Three different atoms in a one-dimensional trap

Atoms A, B and C of masses 2, 1 and 1 move on a continuous line, each in a harmonic trap with ħ = ω = 1. Pairs repel by gδ(x − x′), with g(AB) = 1, g(AC) = 0.5 and g(BC) = 2. E is the second level of odd parity of the internal motion, without the centre of mass's ½.

Bounds are rounded outwards (lower ones down, upper ones up). Gaps come from the printed numbers.

In mass-scaled coordinates this is a plane oscillator, where a pair of reduced mass μ makes a δ line of strength γ = g√μ: 1√(2/3) = 0.81650 for AB, 0.5√(2/3) = 0.40825 for AC and 2√(1/2) = 1.4142 for BC. Each ordering fills a wedge of angle φ, with cos²φ = (2/3) × (2/3)/2² = 1/9 (70.529°) for BAC, cos²φ = (2/3) × (1/2)/1² = 1/3 (54.736°) for ABC and cos²φ = (2/3) × (1/2)/1² = 1/3 (54.736°) for ACB. Free levels are 2, 2, 4, 4, 4, 4, 6, 6, …, and hard cores on all three pairs give 1 + 180°/54.736° in ABC, so 2 ≤ E ≤ 4.289.

In the free states with (1, 0) and (0, 1) quanta along and across AB, √π V = 0.81650 × [[1, 0], [0, 0]] + 0.40825 × [[1/9, 0.3143], [0.3143, 8/9]] + 1.4142 × [[1/3, −0.4714], [−0.4714, 2/3]] ≈ [[1.333, −0.538], [−0.538, 1.306]], with eigenvalues 0.781 and 1.858, so first order estimates 2 + 1.858/√π = 3.048.

Weinstein weakens each line by letting it act on only n Hermite modes. With G their free resolvent, each negative eigenvalue of 1/γ + G(ε) is a level lifted above ε. Take ε = 2.74 and the mode x exp(−x²/2), which leaves 1.24 for the motion across. On one line G = Γ(−0.37)/2Γ(0.13) = −0.2662. Between lines whose directions differ by θ, √π G = Σⱼ C(2j, j) 4⁻ʲ cos²ʲ⁻¹θ (cos²θ − 2j sin²θ)/(2j + 2 − ε):
AB and AC, θ = 70.529°: √(1/9) × [−1/0.74 − (5/6)/1.26 − (31/216)/3.26 − (235/11664)/5.26 − 0.00263/7.26 + …], so the whole series gives G = −0.3876
AB and BC, θ = 54.736°: √(1/3) × [−1/0.74 − (1/2)/1.26 − (7/24)/3.26 − (55/432)/5.26 − (175/3456)/7.26 + …], so G = −0.6097
AC and BC, θ = 180° − 54.736°: −√(1/3) × [−1/0.74 − (1/2)/1.26 − (7/24)/3.26 − (55/432)/5.26 − (175/3456)/7.26 + …], so G = 0.6097.
On AB, AC and BC, 1/γ + G = [[1.2247 − 0.2662, −0.3876, −0.6097], [−0.3876, 2.4495 − 0.2662, 0.6097], [−0.6097, 0.6097, 0.7071 − 0.2662]], with eigenvalues −0.0089, 1.02 and 2.58. Of two free levels under 2.74, one can stay, so E ≥ 2.74. At 2.79, [[1.018, −0.377, −0.588], [−0.377, 2.243, 0.588], [−0.588, 0.588, 0.500]] lifts zero of two, too few.

Rayleigh–Ritz with polynomials in each wedge's polar coordinates gives upper bounds. Gaps are relative to the shift from 2, about 0.757.
n | trial functions | lower | upper | gap | time
1 | 6 | 2.74 | 2.87 | 17% | 0.12 s
2 | 18 | 2.7555 | 2.7573 | 0.24% | 0.14 s
4 | 60 | 2.75650 | 2.75665 | 0.020% | 0.16 s
8 | 126 | 2.756623 | 2.756644 | 0.0028% | 0.22 s
16 | 270 | 2.7566404 | 2.7566437 | 0.00044% | 0.39 s
32 | 432 | 2.75664313 | 2.75664368 | 7.3×10⁻⁵% | 1.0 s
So 2.75664313 ≤ E ≤ 2.75664368. Eight modes give 2.607 without AB (whose trial ⟨V⟩ is 0.175), 2.727 without AC (whose trial ⟨V⟩ is 0.037) and 2.395 without BC (whose trial ⟨V⟩ is 0.325).

The same methods enclose the other low levels of this symmetry.
level | free | bounds (lower at n = 8) | all cores hard
lowest | 2 | [2.357865, 2.357869] | 1 + 180°/70.529° ≈ 3.552 in BAC
third | 4 | [4.026628, 4.026630] | 1 + 180°/54.736° ≈ 4.289 in ACB
fourth | 4 | [4.314823, 4.314831] | 3 + 180°/70.529° ≈ 5.552 in BAC
fifth | 4 | [4.665289, 4.665324] | 1 + 360°/70.529° ≈ 6.104 in BAC
sixth | 4 | [4.682745, 4.682776] | 3 + 180°/54.736° ≈ 6.289 in ABC

Scaling all couplings:
g(AB), g(AC), g(BC) | lower at n = 16 | upper
0.1, 0.05, 0.2 | 2.1011177 | 2.1011178
0.5, 0.25, 1 | 2.4411635 | 2.4411644
2, 1, 4 | 3.1656059 | 3.1656145
10, 5, 20 | 3.9505060 | 3.9505153